The Neumann gap of a polyomino of 13 squares

· · A B C ·
· · D E F G
· H I J · ·
K L M · · ·

With ∂ψ/∂n = 0 on the boundary of these 13 unit squares, the continuum −∇² has λ₁ = 0. Bound λ₂. How good are the upper bounds from its area and moments?

Bounds are rounded outwards (lower ones down, upper ones up). Widths and ratios come from the printed bounds.

Let m be the mean of ψ on a square. Over adjacent pairs, Σ(m − m′)² ≤ ∫|∇ψ|², and the variance within the squares is at most ∫|∇ψ|²/π². Adding the variances between and within them gives 1/λ₂ ≤ 1/a + 1/π², where a is the gap of the squares' graph Laplacian.

Dropping BE, CF, IJ and LM leaves a tree. Join every pair of squares by its path. By Cauchy–Schwarz, 13/a is at most the largest total length of the paths through one link.

link | smaller side | sizes | each side's summed distances to it | total length
DI | HIKLM | 5, 8 | 7, 14 | 5×8 + 8×7 + 5×14 = 166
DE | EFGJ | 4, 9 | 4, 18 | 4×9 + 9×4 + 4×18 = 144
HI | HKL | 3, 10 | 3, 23 | 3×10 + 10×3 + 3×23 = 129
AD | ABC | 3, 10 | 3, 20 | 3×10 + 10×3 + 3×20 = 120
HL | KL | 2, 11 | 1, 33 | 2×11 + 11×1 + 2×33 = 99
AB | BC | 2, 11 | 1, 30 | 2×11 + 11×1 + 2×30 = 93
EF | FG | 2, 11 | 1, 28 | 2×11 + 11×1 + 2×28 = 89
KL | K | 1, 12 | 0, 44 | 12 + 44 = 56
BC | C | 1, 12 | 0, 41 | 12 + 41 = 53
FG | G | 1, 12 | 0, 39 | 12 + 39 = 51
EJ | J | 1, 12 | 0, 30 | 12 + 30 = 42
IM | M | 1, 12 | 0, 28 | 12 + 28 = 40

So a ≥ 13/166 and λ₂ ≥ 0.0776. The full Laplacian has the diagonal (2, 3, 2, 3, 4, 3, 1, 2, 4, 2, 1, 3, 2). With 0.217 taken off it, the pivots are 1.78, 2.22, 1.33, 2.03, 2.30, 1.09, −0.138, 1.78, 3.91, 3.42, 0.783, 0.864, 0.0049. Only G's is negative, so a > 0.217 and λ₂ ≥ 0.212. From above, try a bilinear ψ with these corner values:

  ·   ·  −8 −10 −14 −15   ·
  ·   ·  −5  −7 −12 −16 −20
  ·  15   7  −1  −7 −17 −20
 24  19  14   7   0   ·   ·
 24  22  16  14   ·   ·   ·

Summed from A to M, ∫|∇ψ|² = (78 + 160 + 48 + 672 + 364 + 354 + 76 + 444 + 676 + 592 + 96 + 220 + 268)/6 = 2024/3, ∫ψ² = (2064 + 4240 + 7332 + 408 + 1822 + 6252 + 12028 + 7026 + 1978 + 298 + 17868 + 11452 + 5980)/36 = 19687/9 and ∫ψ = 1. Without its mean, ψ gives λ₂ ≤ 0.309. On triangles of diameter h, Crouzeix–Raviart elements with Liu's correction, and conforming linear ones, give these lower and upper bounds:

h | edges | lower | upper | width/upper | time
1 | 88 | 0.240 | 0.309 | 22% | 6 ms
1/2 | 332 | 0.257 | 0.283 | 9.2% | 20 ms
1/4 | 1288 | 0.2643 | 0.2742 | 3.6% | 30 ms
1/8 | 5072 | 0.2671 | 0.2710 | 1.4% | 0.2 s (also bounding λ₃ to λ₆)

From the picture's lower left corner, the centroid is (77/26, 53/26), the variances of x and y are 3793/2028 and 2545/2028, and their covariance is 153/169. So 4x + 3y, less its mean, gives λ₂ ≤ 0.398, which is 1.5 times the table's 0.2710. The disc of equal area (Szegő–Weinberger) gives 1.8412²π/13 ≤ 0.820, or 3.0 times.